A lower bound worked in full for MgSiH₂, (4e, 4o)

The model geometry is Cs, with these bond lengths in Å: Mg–Si 2.56; each Si–H 1.55. Angles: H1–Si–H2 91°, H1–Si–Mg 79°. H is the Coulomb Hamiltonian of 4 electrons in the 4 natural orbitals of a ¹A′ CASSCF/cc-pVDZ solution, with 12 inner orbitals (10 a′, 2 a″) kept full.

Orbitals (Cs labels; main atomic weights):
1 (a′): σ(Si–H); H 1s 49%, Si 3p 45%
2 (a″): σ(Si–H); H 1s 59%, Si 3p 39%
3 (a″): σ*(Si–H); Si 3p 53%, H 1s 39%
4 (a′): σ*(Si–H); H 1s 45%, Si 3p 33%

With E_pq = Σ_σ a†_pσ a_qσ, and leaving out the constant energy of the nuclei and inner orbitals, H = Σ h_pq E_pq + ½ Σ (pq|rs)(E_pq E_rs − δ_qr E_ps). The integrals below, rounded to whole millihartrees (mEh), define this finite model, whose lower bounds say nothing about the continuum. Those not related to them by permutation symmetry are zero.
h₁₁ = −1543, h₂₂ = −1495, h₃₃ = −910, h₄₄ = −947, h₁₄ = −29, h₂₃ = 93
(11|11) = 407, (22|22) = 404, (33|33) = 392, (44|44) = 450, (11|22) = 392, (11|33) = 370, (11|44) = 415, (22|33) = 384, (22|44) = 407, (33|44) = 397
(12|12) = 121, (13|13) = 56, (14|14) = 74, (23|23) = 79, (24|24) = 76, (34|34) = 113
(11|14) = 22, (11|23) = −56, (12|13) = −67, (12|24) = 78, (12|34) = −108, (13|24) = −63, (13|34) = 72, (14|22) = 43, (14|23) = −60, (14|33) = 41, (14|44) = 39, (22|23) = −50, (23|33) = −39, (23|44) = −70, (24|34) = −84

Enclose its lowest singlet energy E by a trial state and a certificate short enough to check.

Energy bounds are rounded outwards (lower ones down, upper ones up), and floors on eigenvalues and the certificate's constant are rounded down. Gaps come from the printed energies.

The determinant Φ with occupations |2200⟩ has E₀ = 2h₁₁ + 2h₂₂ + (11|11) + (22|22) + 4(11|22) − 2(12|12) = −3939. These orthogonal functions have its spin:
E₃₂²Φ/2, with coupling to Φ (23|23) = 79, lies −2h₂₂ + 2h₃₃ − (22|22) + (33|33) − 4(11|22) + 4(11|33) + 2(12|12) − 2(13|13) = 1200 above it
E₃₁E₄₂Φ, with squared norm 4 and coupling to Φ 4(13|24) − 2(14|23) = −132
E₄₁²Φ/2, with coupling to Φ (14|14) = 74
E₄₂²Φ/2, with coupling to Φ (24|24) = 76
E₃₁²Φ/2, with coupling to Φ (13|13) = 56
On Φ and these, H − E₀ has the lower triangle [0; 79, 1200; −132, 336, 5390; 74, 0, 336, 1385; 76, 113, −36, 121, 1328; 56, 121, −36, 113, 0, 1303]. The coefficients 1, −0.07, 0.03, −0.05, −0.05, −0.03 give E ≤ −3939 − 18.657/1.0144 ≤ −3957.39. Full CI, which is numerically exact, gives E ≤ −3968.278, so the correlation energy E₀ − E is 29.278 mEh.

On 4 electrons, H is a sum over pairs of K = (h + h′)/3 + v, where h and h′ act on the pair's two electrons and v is their repulsion. A singlet has on average 3 singlet and 3 triplet pairs. Each costs at least K's lowest eigenvalue for its spin (the D condition). The normalized pair 11 has 2×(−1543)/3 + 407 = −621.7, and 12 has (−1543 − 1495)/3 + 392 ± 121. Here are K's blocks, as rounded lower triangles, each with a floor on its eigenvalues that was proved by exact elimination.
Singlet 11, 14, 22, 23, 33, 44: [−621.7; 17.4, −341.0; 121.0, 110.3, −592.7; −94.8, −171.0, −26.9, −338.7; 56.0, 101.8, 79.0, −11.3, −214.7; 74.0, 41.5, 76.0, −118.8, 113.0, −181.3] ≥ −756.0
Singlet 12, 13, 24, 34: [−499.7; −92.0, −391.7; 111.3, −168.0, −331.0; −123.0, 103.3, −123.0, −109.0] ≥ −565.1
Triplet 12, 13, 24, 34: [−741.7; 42.0, −503.7; 44.7, −48.0, −483.0; −3.0, 40.7, 45.0, −335.0] ≥ −759.9
Triplet 14, 23: [−489.0; −45.0, −496.7] ≥ −538.1
So E ≥ −3×756.0 − 3×759.9 = −4547.7, a gap of 1979% of the correlation energy.

Holes give the Q condition. The full shell has the Fock elements F₁₁ = −1543 + 407 + 2×392 − 121 + 2×370 − 56 + 2×415 − 74 = 967, F₂₂ = −1495 + 404 + 2×392 − 121 + 2×384 − 79 + 2×407 − 76 = 999, F₃₃ = −910 + 392 + 2×370 − 56 + 2×384 − 79 + 2×397 − 113 = 1536, F₄₄ = −947 + 450 + 2×415 − 74 + 2×407 − 76 + 2×397 − 113 = 1678, F₁₄ = 50 and F₂₃ = −97, and the energy tr(h + F) = 285. Its 4 holes have −F for h and the same repulsion, and form 3 singlet and 3 triplet pairs.
Singlet 11, 14, 22, 23, 33, 44: [−237.7; 7.5, −392.7; 121.0, 110.3, −262.0; −94.8, −171.0, −25.0, −382.0; 56.0, 101.8, 79.0, −9.4, −632.0; 74.0, 31.6, 76.0, −118.8, 113.0, −668.7] ≥ −800.7
Singlet 12, 13, 24, 34: [−142.3; −90.7, −408.3; 104.3, −168.0, −409.3; −123.0, 96.3, −121.7, −561.3] ≥ −636.8
Triplet 12, 13, 24, 34: [−384.3; 43.3, −520.3; 51.7, −48.0, −561.3; −3.0, 47.7, 46.3, −787.3] ≥ −808.9
Triplet 14, 23: [−540.7; −45.0, −540.0] ≥ −585.4
So E ≥ 285 − 3×800.7 − 3×808.9 = −4543.8, a gap of 1966%.

Subtracting squares first does better. Let γ_pq = ⟨E_pq⟩ and Γ_pq,rs = Σ_στ ⟨a†_pσ a†_qτ a_sτ a_rσ⟩ = Γ_qp,sr = Γ_rs,pq in a real state, so that ⟨H⟩ = Σ h_pq γ_pq + ½ Σ (pr|qs) Γ_pq,rs. ‖B‖² is ⟨B†B⟩ summed over any spin components, P†_pq = a†_p↑a†_q↓ + a†_q↑a†_p↓ (one term if p = q), and σ_pq = a†_p σ a_q with Pauli's matrices.
s₁ = ‖P†₁₂ + 0.57P†₂₄ − 0.5P†₁₃ − 0.11P†₃₄‖² = 3.174 − 1.25γ₁₁ − 1.3249γ₂₂ − 0.2621γ₃₃ − 0.337γ₄₄ − 1.25γ₁₄ + 1.1254γ₂₃ + Γ₁₂,₁₂ + Γ₁₂,₂₁ + 0.25Γ₁₃,₁₃ + 0.25Γ₁₃,₃₁ + 0.3249Γ₂₄,₂₄ + 0.3249Γ₂₄,₄₂ + 0.0121Γ₃₄,₃₄ + 0.0121Γ₃₄,₄₃ − Γ₁₂,₁₃ + 1.14Γ₁₂,₂₄ − Γ₁₂,₃₁ − 0.22Γ₁₂,₃₄ + 1.14Γ₁₂,₄₂ − 0.22Γ₁₂,₄₃ − 0.57Γ₁₃,₂₄ + 0.11Γ₁₃,₃₄ − 0.57Γ₁₃,₄₂ + 0.11Γ₁₃,₄₃ − 0.1254Γ₂₄,₃₄ − 0.1254Γ₂₄,₄₃
s₂ = ‖P†₂₂ + 0.89P†₁₁ + 0.13P†₄₄ + 0.12P†₃₃‖² = 1.8234 − 0.7921γ₁₁ − γ₂₂ − 0.0144γ₃₃ − 0.0169γ₄₄ + 0.39605Γ₁₁,₁₁ + 0.5Γ₂₂,₂₂ + 0.0072Γ₃₃,₃₃ + 0.00845Γ₄₄,₄₄ + 0.89Γ₁₁,₂₂ + 0.1068Γ₁₁,₃₃ + 0.1157Γ₁₁,₄₄ + 0.12Γ₂₂,₃₃ + 0.13Γ₂₂,₄₄ + 0.0156Γ₃₃,₄₄
s₃ = ‖P†₁₄ − 0.76P†₂₃ + 0.73P†₂₂ + 0.05P†₃₃‖² = 3.6906 − γ₁₁ − 1.1105γ₂₂ − 0.5801γ₃₃ − γ₄₄ + 1.1856γ₂₃ + Γ₁₄,₁₄ + Γ₁₄,₄₁ + 0.26645Γ₂₂,₂₂ + 0.5776Γ₂₃,₂₃ + 0.5776Γ₂₃,₃₂ + 0.00125Γ₃₃,₃₃ + 1.46Γ₁₄,₂₂ − 1.52Γ₁₄,₂₃ − 1.52Γ₁₄,₃₂ + 0.1Γ₁₄,₃₃ − 1.1096Γ₂₂,₂₃ + 0.0365Γ₂₂,₃₃ − 0.076Γ₂₃,₃₃
s₄ = ‖P†₂₃ − 0.81P†₁₄ − 0.8P†₁₁ − 0.05P†₄₄‖² = 3.9547 − 1.2961γ₁₁ − γ₂₂ − γ₃₃ − 0.6586γ₄₄ − 1.377γ₁₄ + 0.32Γ₁₁,₁₁ + 0.6561Γ₁₄,₁₄ + 0.6561Γ₁₄,₄₁ + Γ₂₃,₂₃ + Γ₂₃,₃₂ + 0.00125Γ₄₄,₄₄ + 1.296Γ₁₁,₁₄ − 1.6Γ₁₁,₂₃ + 0.04Γ₁₁,₄₄ − 1.62Γ₁₄,₂₃ − 1.62Γ₁₄,₃₂ + 0.081Γ₁₄,₄₄ − 0.1Γ₂₃,₄₄
s₅ = ‖σ₁₄ − 0.97σ₂₃ + 0.13σ₃₂ − 0.12σ₄₁‖² = 0.0432γ₁₁ + 0.0507γ₂₂ + 2.8227γ₃₃ + 3γ₄₄ − 2.0288Γ₁₄,₁₄ − 1.0144Γ₁₄,₄₁ − 1.9156Γ₂₃,₂₃ − 0.9578Γ₂₃,₃₂ + 0.72Γ₁₁,₄₄ − 0.9856Γ₁₂,₃₄ − 0.4928Γ₁₂,₄₃ + 3.9424Γ₁₃,₂₄ + 1.9712Γ₁₃,₄₂ + 0.7566Γ₂₂,₃₃
s₆ = ‖σ₂₄ − 0.85σ₁₃ − 0.11σ₄₂ + 0.08σ₃₁‖² = 0.0192γ₁₁ + 0.0363γ₂₂ + 2.1675γ₃₃ + 3γ₄₄ − 1.4578Γ₁₃,₁₃ − 0.7289Γ₁₃,₃₁ − 2.0242Γ₂₄,₂₄ − 1.0121Γ₂₄,₄₂ + 0.408Γ₁₁,₃₃ − 0.347Γ₁₂,₃₄ − 0.694Γ₁₂,₄₃ + 3.4352Γ₁₄,₂₃ + 1.7176Γ₁₄,₃₂ + 0.66Γ₂₂,₄₄
s₇ = ‖σ₁₁ + 0.71σ₂₂‖² = 3γ₁₁ + 1.5123γ₂₂ − 3Γ₁₁,₁₁ − 1.42Γ₁₂,₁₂ − 2.84Γ₁₂,₂₁ − 1.5123Γ₂₂,₂₂
s₈ = ‖P†₁₃ + 0.87P†₁₂ − 0.67P†₂₄ − 0.06P†₃₄‖² = 4.4188 − 1.7569γ₁₁ − 1.2058γ₂₂ − 1.0036γ₃₃ − 0.4525γ₄₄ + 1.2858γ₁₄ − 1.8204γ₂₃ + 0.7569Γ₁₂,₁₂ + 0.7569Γ₁₂,₂₁ + Γ₁₃,₁₃ + Γ₁₃,₃₁ + 0.4489Γ₂₄,₂₄ + 0.4489Γ₂₄,₄₂ + 0.0036Γ₃₄,₃₄ + 0.0036Γ₃₄,₄₃ + 1.74Γ₁₂,₁₃ − 1.1658Γ₁₂,₂₄ + 1.74Γ₁₂,₃₁ − 0.1044Γ₁₂,₃₄ − 1.1658Γ₁₂,₄₂ − 0.1044Γ₁₂,₄₃ − 1.34Γ₁₃,₂₄ − 0.12Γ₁₃,₃₄ − 1.34Γ₁₃,₄₂ − 0.12Γ₁₃,₄₃ + 0.0804Γ₂₄,₃₄ + 0.0804Γ₂₄,₄₃

In ⟨H⟩ − 134s₁ − 133.7s₂ − 95s₃ − 75s₄ − 57.9s₅ − 64s₆ − 6.5s₇ − 5s₈, these coefficients change:
constant: −3.174×134 − 1.8234×133.7 − 3.6906×95 − 3.9547×75 − 4.4188×5 ≥ −1338.41
γ₁₁: −1543 + 1.25×134 + 0.7921×133.7 + 95 + 1.2961×75 − 0.0432×57.9 − 0.0192×64 − 3×6.5 + 1.7569×5 ≈ −1091.83
γ₂₂: −1495 + 1.3249×134 + 133.7 + 1.1105×95 + 75 − 0.0507×57.9 − 0.0363×64 − 1.5123×6.5 + 1.2058×5 ≈ −1012.33
γ₃₃: −910 + 0.2621×134 + 0.0144×133.7 + 0.5801×95 + 75 − 2.8227×57.9 − 2.1675×64 + 1.0036×5 ≈ −1039.98
γ₄₄: −947 + 0.337×134 + 0.0169×133.7 + 95 + 0.6586×75 − 3×57.9 − 3×64 + 0.4525×5 ≈ −1118.62
γ₁₄: −58 + 1.25×134 + 1.377×75 − 1.2858×5 ≈ 206.35
γ₂₃: 186 − 1.1254×134 − 1.1856×95 + 1.8204×5 ≈ −68.33
Γ₁₁,₁₁: 203.5 − 0.39605×133.7 − 0.32×75 + 3×6.5 ≈ 146.05
Γ₁₂,₁₂: 392 − 134 + 1.42×6.5 − 0.7569×5 ≈ 263.45
Γ₁₂,₂₁: 121 − 134 + 2.84×6.5 − 0.7569×5 ≈ 1.68
Γ₁₃,₁₃: 370 − 0.25×134 + 1.4578×64 − 5 ≈ 424.8
Γ₁₃,₃₁: 56 − 0.25×134 + 0.7289×64 − 5 ≈ 64.15
Γ₁₄,₁₄: 415 − 95 − 0.6561×75 + 2.0288×57.9 ≈ 388.26
Γ₁₄,₄₁: 74 − 95 − 0.6561×75 + 1.0144×57.9 ≈ −11.47
Γ₂₂,₂₂: 202 − 0.5×133.7 − 0.26645×95 + 1.5123×6.5 ≈ 119.67
Γ₂₃,₂₃: 384 − 0.5776×95 − 75 + 1.9156×57.9 ≈ 365.04
Γ₂₃,₃₂: 79 − 0.5776×95 − 75 + 0.9578×57.9 ≈ 4.58
Γ₂₄,₂₄: 407 − 0.3249×134 + 2.0242×64 − 0.4489×5 ≈ 490.77
Γ₂₄,₄₂: 76 − 0.3249×134 + 1.0121×64 − 0.4489×5 ≈ 94.99
Γ₃₃,₃₃: 196 − 0.0072×133.7 − 0.00125×95 ≈ 194.92
Γ₃₄,₃₄: 397 − 0.0121×134 − 0.0036×5 ≈ 395.36
Γ₃₄,₄₃: 113 − 0.0121×134 − 0.0036×5 ≈ 111.36
Γ₄₄,₄₄: 225 − 0.00845×133.7 − 0.00125×75 ≈ 223.78
Γ₁₁,₁₄: 44 − 1.296×75 = −53.2
Γ₁₁,₂₂: 121 − 0.89×133.7 ≈ 2.01
Γ₁₁,₂₃: −134 + 1.6×75 = −14
Γ₁₁,₃₃: 56 − 0.1068×133.7 − 0.408×64 ≈ 15.61
Γ₁₁,₄₄: 74 − 0.1157×133.7 − 0.04×75 − 0.72×57.9 ≈ 13.84
Γ₁₂,₁₃: −112 + 134 − 1.74×5 = 13.3
Γ₁₂,₂₄: 156 − 1.14×134 + 1.1658×5 ≈ 9.07
Γ₁₂,₃₁: −134 + 134 − 1.74×5 = −8.7
Γ₁₂,₃₄: −126 + 0.22×134 + 0.9856×57.9 + 0.347×64 + 0.1044×5 ≈ −16.72
Γ₁₂,₄₂: 86 − 1.14×134 + 1.1658×5 ≈ −60.93
Γ₁₂,₄₃: −120 + 0.22×134 + 0.4928×57.9 + 0.694×64 + 0.1044×5 ≈ −17.05
Γ₁₃,₂₄: −216 + 0.57×134 − 3.9424×57.9 + 1.34×5 ≈ −361.18
Γ₁₃,₃₄: 144 − 0.11×134 + 0.12×5 = 129.86
Γ₁₃,₄₂: −120 + 0.57×134 − 1.9712×57.9 + 1.34×5 ≈ −151.05
Γ₁₃,₄₃: 82 − 0.11×134 + 0.12×5 = 67.86
Γ₁₄,₂₂: 156 − 1.46×95 = 17.3
Γ₁₄,₂₃: −216 + 1.52×95 + 1.62×75 − 3.4352×64 ≈ −169.95
Γ₁₄,₃₂: −126 + 1.52×95 + 1.62×75 − 1.7176×64 ≈ 29.97
Γ₁₄,₃₃: 144 − 0.1×95 = 134.5
Γ₁₄,₄₄: 78 − 0.081×75 ≈ 71.93
Γ₂₂,₂₃: −100 + 1.1096×95 ≈ 5.41
Γ₂₂,₃₃: 79 − 0.12×133.7 − 0.0365×95 − 0.7566×57.9 ≈ 15.68
Γ₂₂,₄₄: 76 − 0.13×133.7 − 0.66×64 ≈ 16.38
Γ₂₃,₃₃: −78 + 0.076×95 = −70.78
Γ₂₃,₄₄: −168 + 0.1×75 = −160.5
Γ₂₄,₃₄: −140 + 0.1254×134 − 0.0804×5 ≈ −123.6
Γ₂₄,₄₃: −168 + 0.1254×134 − 0.0804×5 ≈ −151.6
Γ₃₃,₄₄: 113 − 0.0156×133.7 ≈ 110.91
Sharing each, unrounded, among its equal moments gives new integrals, and a new K.
Singlet 11, 14, 22, 23, 33, 44: [−435.79; 11.02, −360.03; 2.01, 12.23, −435.55; −9.90, −69.99, −12.28, −314.48; 15.61, 95.11, 15.68, −66.16, −303.48; 13.84, 99.49, 16.38, −113.49, 110.91, −298.20] ≥ −437.80
Singlet 12, 13, 24, 34: [−436.27; −9.09, −221.66; 8.46, −256.12, −124.56; −16.89, 133.25, −148.99, −212.81] ≥ −437.83
Triplet 12, 13, 24, 34: [−439.62; −0.39, −349.96; 0.61, −105.07, −314.54; 0.16, −3.39, 2.61, −435.54] ≥ −439.66
Triplet 14, 23: [−337.09; −99.96, −323.65] ≥ −430.56
So E ≥ −1338.41 − 3×437.83 − 3×439.66 = −3970.88, a gap of 8.9%, and with the short trial state −3970.88 ≤ E ≤ −3957.39.

What each square buys, with the weights optimized afresh each time:
square | E ≥ with those up to it | E ≥ with all but it
s₁ | −4247 | −4279
s₂ | −4074.6 | −4202
s₃ | −4049.7 | −4036.7
s₄ | −4011.1 | −4020.2
s₅ | −3999.0 | −3992.9
s₆ | −3987.3 | −3988.1
s₇ | −3973.5 | −3977.5
s₈ | −3970.4 | −3973.5

A semidefinite program over all squares of aa, a†a† and a†a (DQG) certifies −3968.662 (a gap of 1.3%, in 0.02 s). Adding T1 and T2′, the sums of two squares of cubic operators whose three-electron terms cancel, gives −3968.279 (exact but for rounding).